A wire with three sharp bends

A hard-walled strip of width 1 has mitred corners. Its centre line comes from infinity, turns 60° left at A, runs 3, turns 45° left at B, runs 1.5, turns 45° left at C, and goes on for ever. Bound the eigenvalues λₙ of −∇² below the continuum's edge π².

Bounds are rounded outwards (lower ones down, upper ones up). Gaps and binding energies come from the printed numbers.

Let the two leads start 1/4 beyond the first and last inner corners. Cut each lead off. A hard wall at the cut raises the levels. A Robin wall with the coefficient κ = √(t − ε), where t is that lead's threshold, can only lower any level that lies below the energy ε. With ε at the edge, finite elements (Lehmann–Goerisch from below, Ritz from above) bracket the count:

lead kept, in widths | Robin levels ≥ | hard levels ≤ | count | time
0 | 9.463, 9.720, 10.90 | 10.03 | 0 to 2 | 0.7 s
1/2 | 9.551, 9.762, 10.65 | 9.881 | 0 to 2 | 0.3 s
3/2 | 9.620, 9.797, 10.35 | 9.739, 10.07 | 1 to 2 | 0.3 s

Putting ε at each level gives the lower bounds below, and trial tails that decay at the rate κ give the upper ones. Binding is the edge minus the upper bound.

n | κ | lower | upper | binding/edge | gap/binding
1 | 0.4504 | 9.66653 | 9.66660 | 2.06% | 0.034%
2 | 0.1666 | 9.841702 | 9.841789 | 0.28% | 0.31%

So exactly two levels lie below the edge, and the hard walls miss one. By the same method, a lone bend has its lowest level in [9.8208, 9.8210] at 45° and [9.7195, 9.7199] at 60°. So by the upper bounds λ₁ binds 1.36 times as strongly as the sharpest bend alone. The table gives the trial probabilities (uncertified).

n | AB | BC | both ends
1 | 44.8% | 16.2% | 39.0%
2 | 8.6% | 14.2% | 77.2%